A hexomino in the magnetic field B = 4

· ■ · ·
■ ■ ■ ■
· ■ · ·

These unit squares have the origin at the picture's lower left corner. Bound the lowest eigenvalue λ₁ of the continuum (−i∇ − A)², with curl A = B and hard walls.

Bounds, including that on |A|, are rounded outwards (lower ones down, upper ones up). Percentages come from the printed bounds.

The flux is 4×6/2π = 3.82 quanta. Take A = B(−0.6y + 0.9, 0.4x − 0.7).

hull corner | A/B | squared
(0, 1) | (0.3, −0.7) | 0.58
(1, 0) | (0.9, −0.3) | 0.9
(2, 0) | (0.9, 0.1) | 0.82
(4, 1) | (0.3, 0.9) | 0.9
(4, 2) | (−0.3, 0.9) | 0.9
(2, 3) | (−0.9, 0.1) | 0.82
(1, 3) | (−0.9, −0.3) | 0.9
(0, 2) | (−0.3, −0.7) | 0.58

So |A| ≤ 0.949B, and by the triangle inequality no √λₙ moves faster than 0.949 per unit of B. If the bound so carried for level n exceeds Ritz value n − 1, Lehmann–Goerisch restores tight lower bounds below n. Each step thus spends at least one level. At B = 0, where Lehmann–Goerisch starts the chain from Liu's bound on a higher level, 6.6007 ≤ λ₁ ≤ 6.6021. Each row carries one bound to the next field, checks it against the Ritz value below it, and encloses λ₁ there.

at the old B | new B | carried bound | Ritz | λ₁
λ₂₇ ≥ 77.83 | 0.3 | (√77.83 − 0.2847)² ≥ 72.88 | λ₂₆ ≤ 71.20 | 6.604 to 6.607
λ₂₅ ≥ 69.28 | 0.42 | (√69.28 − 0.11388)² ≥ 67.39 | λ₂₄ ≤ 65.41 | 6.608 to 6.611
λ₂₄ ≥ 64.82 | 0.44 | (√64.82 − 0.01898)² ≥ 64.51 | λ₂₃ ≤ 63.09 | 6.609 to 6.612
λ₂₂ ≥ 62.00 | 0.6 | (√62.00 − 0.15184)² ≥ 59.63 | λ₂₁ ≤ 58.72 | 6.617 to 6.620
λ₂₀ ≥ 58.04 | 0.98 | (√58.04 − 0.36062)² ≥ 52.67 | λ₁₉ ≤ 52.07 | 6.645 to 6.648
λ₁₉ ≥ 51.59 | 1.1 | (√51.59 − 0.11388)² ≥ 49.96 | λ₁₈ ≤ 49.66 | 6.657 to 6.660
λ₁₇ ≥ 48.86 | 1.2 | (√48.86 − 0.0949)² ≥ 47.54 | λ₁₆ ≤ 47.15 | 6.668 to 6.671
λ₁₆ ≥ 46.93 | 1.34 | (√46.93 − 0.13286)² ≥ 45.12 | λ₁₅ ≤ 44.90 | 6.685 to 6.688
λ₁₄ ≥ 43.87 | 1.48 | (√43.87 − 0.13286)² ≥ 42.12 | λ₁₃ ≤ 41.79 | 6.703 to 6.706
λ₁₃ ≥ 41.58 | 1.6 | (√41.58 − 0.11388)² ≥ 40.12 | λ₁₂ ≤ 39.87 | 6.721 to 6.724
λ₁₂ ≥ 39.50 | 1.68 | (√39.50 − 0.07592)² ≥ 38.55 | λ₁₁ ≤ 37.72 | 6.733 to 6.736
λ₁₁ ≥ 37.42 | 1.84 | (√37.42 − 0.15184)² ≥ 35.58 | λ₁₀ ≤ 35.22 | 6.760 to 6.763
λ₁₀ ≥ 34.98 | 2.26 | (√34.98 − 0.39858)² ≥ 30.42 | λ₉ ≤ 30.21 | 6.840 to 6.843
λ₉ ≥ 30.00 | 2.62 | (√30.00 − 0.34164)² ≥ 26.37 | λ₈ ≤ 25.98 | 6.923 to 6.926
λ₈ ≥ 25.83 | 2.8 | (√25.83 − 0.17082)² ≥ 24.12 | λ₇ ≤ 23.90 | 6.968 to 6.971
λ₇ ≥ 23.76 | 3.24 | (√23.76 − 0.41756)² ≥ 19.86 | λ₆ ≤ 19.72 | 7.092 to 7.095
λ₆ ≥ 19.68 | 3.6 | (√19.68 − 0.34164)² ≥ 16.76 | λ₅ ≤ 16.58 | 7.205 to 7.209
λ₅ ≥ 16.52 | 3.7 | (√16.52 − 0.0949)² ≥ 15.75 | λ₄ ≤ 15.66 | 7.239 to 7.242
λ₄ ≥ 15.58 | 4 | (√15.58 − 0.2847)² ≥ 13.41 | λ₃ ≤ 13.20 | 7.3450 to 7.3482

After 19 steps with 1691 quintic functions (15 s), 7.3450 ≤ λ₁ ≤ 7.3482, a width of 0.43% of the magnetic shift, which is about 7.3482 − 6.6007 = 0.7475. Also 11.59 ≤ λ₂ ≤ 11.61 and 13.13 ≤ λ₃ ≤ 13.20. The Landau bound λ₁ ≥ B reaches 54% of λ₁, and the diamagnetic bound, which is the field-free 6.6007, reaches 90%. Uncertified, the field-free state has the position covariance C ≈ [0.144, 0; 0, 0.125], so its shift B² det C/tr C ≈ 1.07 in the best linear gauge is 1.43 times the true one.